Weighted cluster bounds for the Hubbard model on the hexagonal close-packed lattice at n = 3/2

Spin-½ electrons move on an infinite three-dimensional lattice with sites A and B in each cell. Each cell's bonds, with the far end's cell offset in brackets, are of two types:
  α: A–B, B–A(1,0,0), B–A(0,1,0), B–A(0,0,1), B–A(1,0,1), B–A(0,1,1)
  β: A–A(1,0,0), B–B(1,0,0), A–A(0,1,0), B–B(0,1,0), A–A(1,−1,0), B–B(1,−1,0)
Each site has twelve bonds.

  H = −Σ_bonds t T_ij + Σ_sites U d_i,

with T_ij = Σ_σ (c†_iσ c_jσ + h.c.), n_i = n_i↑ + n_i↓ and d_i = n_i↑ n_i↓. Here t = 1 and U = 16. There are n = 3/2 electrons per site, or 3 per cell, and e is the ground-state energy per site. How well do clusters of 2 to 8 sites, and stars, bound e from below?

Bounds are rounded outwards (lower ones down, upper ones up), and levels are rounded down unless marked “about”; a tiny safety margin can shift even round values. Unless stated otherwise, gaps and percentages come from the printed numbers.

Single bonds. Sharing each site's terms equally among its bonds writes H − μ Σ n_i, with μ = 22, as a sum of two-site operators h.
  α, 6 per cell: h = −T_12 + (4/3)(d_1 + d_2) − (11/6)(n_1 + n_2). Its covalent and even ionic singlets form [[−11/3, −2], [−2, −7/3]]. With N = 0 to 4 electrons the lowest levels are 0, −17/6, −3 − (2/3)√10 ≥ −5.1082, −31/6 and −14/3.
  β, 6 per cell: the same h as α.
A cell has ⟨Σ n_i⟩ = 3, so e ≥ [6 × (−5.1667) + 6 × (−5.1667) + 22 × 3]/2 = 1.9998.

Stars. Give each site its own terms, with μ = 16.5, and half of each of its bonds. Its neighbours then enter through a single orbital 2, with hopping ½√(Σt²).
  Σt² = 12 × 1², so h = −√3 T_12 + 16 d_1 − 16.5 n_1, with lowest levels 0, −8.25 − 0.25√1137 ≥ −16.6799, −19.3564, −18.5 and −17 for N = 0 to 4.
So e ≥ [2 × (−19.3564) + 16.5 × 3]/2 = 5.3936.

Upper bounds come from trial states. Uncorrelated sites, filled at random so as to minimize just the on-site terms, have energy 8. A Hartree–Fock state (local spins up to 0.25, a net spin of 0.25 per site) gives e ≤ 6.6943. Separate rods holding 5/9 of the bonds, in matrix-product states of bond dimension 50, give e ≤ 7.0269. A gap is the distance from a lower bound to 6.6943, relative to the energy 8 − 6.6943 = 1.3057 gained over the uncorrelated sites.

Anderson's clusters. Averaging a ground state over the lattice's symmetries keeps its energy and gives equivalent terms equal means. All sites are equivalent. So if a cluster operator h has the same total coefficient, for each type of term, as one cell of H − μ Σ n_i, then 2e − 3μ = ⟨h⟩, which is at least the lowest level λ of h over all sectors of particle number and Sᶻ. Each bound has its own best μ, and a cluster's means refer to a mixture of the lowest states of h with the right density. The table gives the lower bound on e when each total is shared equally, and when the shares are optimized. Sites are named by position, so B100 is site B of cell (1,0,0).
row | sites | shape | bonds | largest sector | equal weights | optimized | gap | seconds
(a) | A000 B000 A010 | triangle | 2α 1β | 9 | 4.4509 | 4.6249 | 158% | <0.1
(b) | A000 B000 A010 A100 | complete graph | 3α 3β | 36 | 5.9999 | 5.9999 | 53% | <0.1
(c) | B000 A001 B001 A011 A101 | seven triangles | 6α 3β | 100 | 5.7094 | 6.0532 | 49% | 0.1
(d) | B000 A010 B010 A100 B100 A110 | eight triangles | 6α 6β | 400 | 5.4483 | 5.4483 | 95% | 0.1
(e) | A011 B100 A101 B101 A111 A201 | eight triangles | 6α 5β | 400 | 5.4883 | 6.0532 | 49% | 0.8
(f) | A000 B000 A010 B010 A100 B100 A110 | eleven triangles | 7α 8β | 1225 | 5.6716 | 5.9999 | 53% | 2
(g) | A021 B110 A111 B111 A121 A201 A211 | nine triangles | 6α 7β | 1225 | 5.3380 | 6.0564 | 49% | 1
(h) | A000 B000 A010 B010 A100 B100 A110 B110 | 14 triangles | 8α 10β | 4900 | 5.7916 | 6.0160 | 52% | 4
(i) | A010 B010 A020 A100 B100 A110 B110 A200 | 13 triangles | 7α 10β | 4900 | 5.7284 | 5.9999 | 53% | 8
With equal weights (c), (d), (e), (f), (g), (h) and (i) each lose to some smaller cluster. Optimized, (c) with 5 sites beats every equal-weight row. At equal size, optimized (e) beats (d) and (g) beats (f) despite having fewer bonds.

Number the sites as listed, from 1. Row (a) has bonds α 12 23, β 13. Its optimized weights, at μ = 22.75, round to
  h = −6(T_12 + T_23)/2 − 6 T_13 + 19.83(d_1 + d_3)/2 + 12.17 d_2 − 31.83(n_1 + n_3)/2 − 13.67 n_2.
With 0, 1, 2, … electrons the lowest levels are about 0.00, −23.71, −44.43, −54.55, −59.000, −59.000, −59.000. The proved minimum gives e ≥ [−59.0001 + 22.75 × 3]/2 ≥ 4.6249.

Row (c) has bonds α 12 14 15 23 34 35, β 24 25 45. Its optimized weights, at μ = 19.18, round to
  h = −6(T_12 + T_14 + T_15 + T_23 + T_34 + T_35)/6 − 6(T_24 + T_25 + T_45)/3 + 32(d_1 + d_3)/2 − 32.36(n_1 + n_3)/2 − 6(n_2 + n_4 + n_5)/3.
The levels are about 0.00, −16.74, −32.97, −40.33, −45.432, −45.434, −45.434, −45.434, −45.434, −45.434, −44.72. The proved minimum gives e ≥ [−45.4337 + 19.18 × 3]/2 ≥ 6.0531. A separate certificate, not shown, has less rounded coefficients, and its own minimum over all particle numbers gives 6.0532.

Row (g) has bonds α 23 25 27 34 45 47, β 13 15 35 36 37 57 67. In its certificate, at μ = 19.04, h is the sum over rows of the coefficient times the average of the operators.
operators | equal share | mean at equal shares (uncertified) | optimized coefficient, rounded
T_ij on α bonds, total −6:
  T_23, T_34 | 1/3 | 0.62 | −2.01
  T_25, T_27, T_45, T_47 | 2/3 | 0.56 | −3.99
T_ij on β bonds, total −6:
  T_13, T_36 | 2/7 | 0.66 | −0.1
  T_15, T_67 | 2/7 | 0.65 | −0.15
  T_35, T_37 | 2/7 | −0.12 | −3.84
  T_57 | 1/7 | 0.24 | −1.91
d_i, total 32:
  d_1, d_6 | 2/7 | 0.63 | 2.38
  d_2, d_4 | 2/7 | 0.54 | 23.41
  d_3 | 1/7 | 0.42 | 1.81
  d_5, d_7 | 2/7 | 0.40 | 4.4
n_i, total −38.08:
  n_1, n_6 | 2/7 | 1.63 | −2.36
  n_2, n_4 | 2/7 | 1.53 | −23.88
  n_3 | 1/7 | 1.40 | −3.73
  n_5, n_7 | 2/7 | 1.39 | −8.11
The levels are about 0.00, −13.07, −25.37, −33.96, −39.74, −41.26, −42.51, −43.69, −44.85, −44.985, −45.008, −45.007, −44.974, −44.86, −44.16. The proved minimum gives e ≥ [−45.0083 + 19.04 × 3]/2 ≥ 6.0558. A separate certificate with less rounded coefficients gives 6.0564. Equal weights let ⟨T_13⟩ exceed ⟨T_35⟩ by 0.78, and the optimum brings both to about 0.36.

Reweighting (g) gains 0.7184, or 53% of its gap at equal weights. By the unrounded bounds of separate runs, reweighting only T_ij gives 41% of that gain, only d_i gives 6% and only n_i gives 6%. Reweighting all but T_ij gives 7%, all but d_i gives 99% and all but n_i gives 99%.

The gap 0.6379 of (g) splits among the terms of H by the difference of their uncertified means:
term | coefficient per site | mean in the bound | in the best trial state | part of the gap
T_ij on α bonds | −3 | 0.29023 | 0.21735 | 0.219
T_ij on β bonds | −3 | 0.36017 | 0.21790 | 0.427
d_i | 16 | 0.50047 | 0.50000 | −0.008

Result: 6.0564 ≤ e ≤ 6.6943, a gap of 49%. The lower bound comes from the separate certificate for row (g).